Ground-state bootstrap of an anharmonic well in a magnetic field

A spinless particle of unit mass and charge moves in ℝ³, with ħ = 1, in a uniform field B = 0.5 along z. H = ½(p − A)² + V, with A = ½B(−y, x, 0) and
  V = 0.5(x² − 3)² + x + 0.5y² + x²y² + z² + x²z².
Bound the ground energy E₀ on both sides.

Bounds, including those on V and trial energies, are rounded outwards (lower ones down, upper ones up). Widths, growth factors and percentages come from the printed numbers, and keep two significant digits.

Expanded,
  H = 0.5p_x² + 0.5p_y² + 0.5p_z² − 0.25xp_y + 0.25yp_x + 0.5x⁴ + x²y² + x²z² − 2.96875x² + 0.53125y² + z² + x + 4.5.
Means are averaged over the symmetries z → −z; y → −y with complex conjugation. The equations of motion are
  i[H, x] = p_x + 0.25y
  i[H, y] = p_y − 0.25x
  i[H, z] = p_z
  i[H, p_x] = 0.25p_y − 2x³ − 2xy² − 2xz² + 5.9375x − 1
  i[H, p_y] = −0.25p_x − 2x²y − 1.0625y
  i[H, p_z] = −2x²z − 2z
and stationarity gives
  O = y: ⟨p_y⟩ − 0.25⟨x⟩ = 0
  O = p_x: (4⟨p_y⟩ − 32⟨x³⟩ − 32⟨xy²⟩ − 32⟨xz²⟩ + 95⟨x⟩ − 16)/16 = 0
  O = xy: ⟨xp_y⟩ + ⟨yp_x⟩ − 0.25⟨x²⟩ + 0.25⟨y²⟩ = 0
  O = xp_x: (16⟨p_x²⟩ + 4⟨xp_y⟩ + 4⟨yp_x⟩ − 32⟨x⁴⟩ − 32⟨x²y²⟩ − 32⟨x²z²⟩ + 95⟨x²⟩ − 16⟨x⟩)/16 = 0
  O = yp_y: (16⟨p_y²⟩ − 4⟨xp_y⟩ − 4⟨yp_x⟩ − 32⟨x²y²⟩ − 17⟨y²⟩)/16 = 0
No operator lowers the ground energy, so ⟨O†[H, O]⟩ ≥ 0:
  O = x − iy: −⟨xp_y⟩ + ⟨yp_x⟩ + 0.25⟨x²⟩ + 0.25⟨y²⟩ + 1 ≥ 0
  O = p_x + ip_y: (−4⟨p_x²⟩ − 4⟨p_y²⟩ + 32⟨x³p_y⟩ − 32⟨x²yp_x⟩ + 32⟨xy²p_y⟩ + 32⟨xz²p_y⟩ − 95⟨xp_y⟩ − 17⟨yp_x⟩ + 16⟨p_y⟩ + 64⟨x²⟩ + 16⟨y²⟩ + 16⟨z²⟩ − 39)/16 ≥ 0
  O = p_x − ip_y: (4⟨p_x²⟩ + 4⟨p_y²⟩ − 32⟨x³p_y⟩ + 32⟨x²yp_x⟩ − 32⟨xy²p_y⟩ − 32⟨xz²p_y⟩ + 95⟨xp_y⟩ + 17⟨yp_x⟩ − 16⟨p_y⟩ + 64⟨x²⟩ + 16⟨y²⟩ + 16⟨z²⟩ − 39)/16 ≥ 0
  O = p_x − ix: (−32⟨p_x²⟩ + 8⟨xp_y⟩ − 8⟨yp_x⟩ − 64⟨x⁴⟩ − 64⟨x²y²⟩ − 64⟨x²z²⟩ + 286⟨x²⟩ + 32⟨y²⟩ + 32⟨z²⟩ − 32⟨x⟩ − 79)/32 ≥ 0
  O = p_z − iz: −⟨p_z²⟩ − 2⟨x²z²⟩ + ⟨x²⟩ − 2⟨z²⟩ + 1.5 ≥ 0
Products of x and p are Weyl-ordered.

The lowest Landau level and V ≥ −1.772, which a sum of squares proves, give E₀ ≥ −1.522. With mixed moments, H equals 1.2 + Σ v†Gv, where the positive pivots of G's Gaussian elimination show that it is a sum of squares:
  v = (p_y, ip_x, ixy, x², iy, x, 1), G = [0.5, −0.1847, 0.1016, 0, −0.4989, −0.125, 0; −0.1847, 0.5, 0, −0.4095, 0.125, 0.06223, 1.232; 0.1016, 0, 1, −0.0362, 0, −0.02409, 0.1089; 0, −0.4095, −0.0362, 0.5, 0.0568, 0, −1.502; −0.4989, 0.125, 0, 0.0568, 0.53125, 0.1226, −0.1708; −0.125, 0.06223, −0.02409, 0, 0.1226, 0.03525, 0.0006; 0, 1.232, 0.1089, −1.502, −0.1708, 0.0006, 4.55753], pivots ≈ 0.50, 0.43, 0.98, 0.11, 0.014, 0.0013, 0.045
    v†Gv = 0.5p_x² + 0.5p_y² − 0.25xp_y + 0.25yp_x + 0.5x⁴ + x²y² − 2.96875x² + 0.53125y² + 0.9218x + 3.9964
  v = (ip_z, xz, z), G = [0.5, −0.0782, 0.6964; −0.0782, 1, 0; 0.6964, 0, 1], pivots ≈ 0.50, 0.99, 0.018
    v†Gv = 0.5p_z² + x²z² + z² + 0.0782x − 0.6964
So E₀ ≥ 1.2.

By themselves, squares O†O with O above weight 2 add nothing, since their leading terms can't cancel. They count in the rows that impose both ⟨O†O⟩ ≥ 0 and ⟨O†[H, O]⟩ ≥ 0. The weights are 1 for x, y and z and 2 for each momentum. The table has the least and greatest ⟨H⟩ that the constraints allow, for all O up to a weight, from exactly checked semidefinite duals. The width between them is relative to E₀ − min V ≈ 4.42.

constraints | free moments | lower | upper | width | seconds
squares only | 24 | 1.26 | none | — | 0.2
both, weight 2 | 23 | 1.26 | 5.81 | 1.0 | 0.3
both, weight 3 | 62 | 2.6454 | 5.43 | 0.63 | 1
both, weight 4 | 130 | 2.649061 | 3.20 | 0.12 | 14
both, weight 5 | 260 | 2.64908105 | 2.6490874 | 1.4×10⁻⁶ | 190

A trial state with 34 oscillator states a mode gives E₀ ≤ 2.64908134. With constraints left out at weight 4, each bound's distance from the opposite end of the best interval, [2.64908105, 2.64908134], grows by the factor in brackets:

restriction | lower | upper
momenta appear in no product | 2.609 (×2000) | 5.73 (×5.6)
no product of two momenta | 2.649027 (×2.7) | 5.03 (×4.3)
no O above weight 2 mixes variables | 2.628 (×1000) | 5.45 (×5.1)
⟨O†[H, O]⟩ ≥ 0 only to weight 3, stationarity kept | 2.6476 (×73) | 5.43 (×5.0)
⟨O†O⟩ only to weight 3 | 2.64872 (×18) | 5.25 (×4.7)

With ⟨H⟩ at most the trial state's energy, the constraints bound other means, beside uncertified values.

mean of | certified at weight 4 | an optimum with squares only
L = xp_y − yp_x | [0.61072, 0.61093] | 0.47
x² + y² | [2.81507, 2.81536] | 3.46
x | [−1.56133, −1.56102] | −0.074
x² − y² | [2.40103, 2.40135] | 2.54
(x² + y²)² | [9.5400, 9.5414] | not fixed

The trial states (x + iy)ᵐ exp(−(x² + y²)/4v − z²/0.76) have energies
  m = 0: 0.25/v + 10161/1900 − 2.2475v + 2.5v² ≤ 5.316 at v = 0.59
  m = 1: 0.5/v + 4843/950 − 4.495v + 7.5v² ≤ 5.705 at v = 0.46
At B = 0, weight 4 and a trial state put the ground energy in [2.637402, 2.637427], so the diamagnetic shift is in [0.0116540, 0.0116794]. Keeping the zero-field state adds B²⟨x² + y²⟩/8 ≈ 0.0879, which is 650% above the shift's upper bound. In other fields, at weight 4:

B | E₀ | ⟨xp_y − yp_x⟩
0.25 | [2.64, 3.43] | [0.258, 0.306]
0.75 | [2.66, 3.05] | [0.852, 0.919]
1 | [2.68, 2.96] | [1.164, 1.228]